Levels of a harmonic trap with a soft Coulomb centre, bounded by its classical partition function

In the continuum in three dimensions, H = −½∇² + V(r) (ħ = 1, unit mass), with V(r) = r²/2 + 10/√(1 + r²). Bound the lowest level E for ℓ = 0, 1, 2, 4, 8, 9 and 10, from integrals of the Boltzmann factor e^(−tV). Errors, in brackets, are relative to the kinetic energy.

Bounds are rounded outwards (lower ones down, upper ones up). Errors come from the printed numbers, unless stated otherwise.

Dividing out r^ℓ makes each of these levels a ground state in D = 3 + 2ℓ dimensions. There the classical partition function is Z = cJ/(0.5t)^(D/2), with J = ∫r^(D−1) e^(−tV) dr and c = 2^(1−D)/Γ(D/2). Golden–Thompson gives e^(−tE) ≤ Z for every t (Symanzik's bound). One can instead bound the kinetic energy by the density's entropy (log-Sobolev), and then use Gibbs' variational principle. That raises the bound to E ≥ (D ln(e/2) − ln Z)/t, which is exact for an oscillator. For comparison, Hardy's inequality gives E ≥ min[V + 0.125(D − 2)²/r²]. From above, ψ = e^(−tV/2) has the energy ⟨V⟩ + 0.125t²⟨V′²⟩, where V′ = r − 10r/(1 + r²)^(3/2). Integrals are enclosed in interval arithmetic, and errors are measured from the middle of a validated node count's interval.

For ℓ = 0, D = 3, c = 1/(2√π) and 7.2280 < E < 7.2281, with a kinetic energy near 0.390.
- Hardy's inequality gives the minimum of V + 0.125/r², at r ≈ 1.9, so E ≥ 6.496 (188%).
- Symanzik, at t = 6.1: J ≈ 1.896×10⁻¹⁷ and ln Z ≈ −41.442, so E ≥ 6.793 (112%).
- Log-Sobolev, at t = 4: J ≈ 1.8681×10⁻¹¹, so tE is at least about 0.9206 + 27.0087, and E ≥ 6.982 (63%). Numerically, Gibbs' step causes 53% of the unrounded error.
- The trial state, at t = 1.6: ⟨V⟩ ≈ 6.8524 and ⟨V′²⟩ ≈ 1.49843, so E ≤ 7.332 (27%).

The log-Sobolev bound in the other sectors:
ℓ | c | t | J | ln Z | lower
1 | 1/(12√π) | 3.4 | 4.3382×10⁻⁹ | −23.6396 | 7.404 (20%)
2 | 1/(120√π) | 3 | 3.2040×10⁻⁷ | −21.7327 | 7.960 (7.8%)
4 | 1/(30240√π) | 2.6 | 0.00019635 | −20.8679 | 9.324 (1.9%)
8 | 1/(17643225600√π) | 2.3 | 11.166 | −23.0808 | 12.570 (0.31%)
9 | 1/(670442572800√π) | 2.26 | 173.61 | −23.9300 | 13.439 (0.24%)
10 | 1/(28158588057600√π) | 2.23 | 2717.09 | −24.88575 | 14.3243 (0.16%)

The other two lower bounds, the trial state's upper bound, and the true level with its uncertified kinetic energy:
ℓ | Hardy | Symanzik | trial state | E between | ⟨T⟩
1 | 6.752 (112%) | 7.044 (71%) | 7.695 (21%) | 7.5454 and 7.5455 | 0.708
2 | 7.20 (75%) | 7.38 (59%) | 8.20 (13%) | 8.0478 and 8.0479 | 1.13
4 | 8.45 (44%) | 8.26 (53%) | 9.462 (4.7%) | 9.3644 and 9.3645 | 2.09
8 | 11.62 (23%) | 10.44 (52%) | 12.622 (0.95%) | 12.5827 and 12.5828 | 4.13
9 | 12.48 (21%) | 11.04 (52%) | 13.481 (0.67%) | 13.4499 and 13.4500 | 4.64
10 | 13.36 (19%) | 11.66 (52%) | 14.358 (0.49%) | 14.33252 and 14.33253 | 5.15

Hardy beats Symanzik for ℓ = 4, 8, 9 and 10, but never beats log-Sobolev here.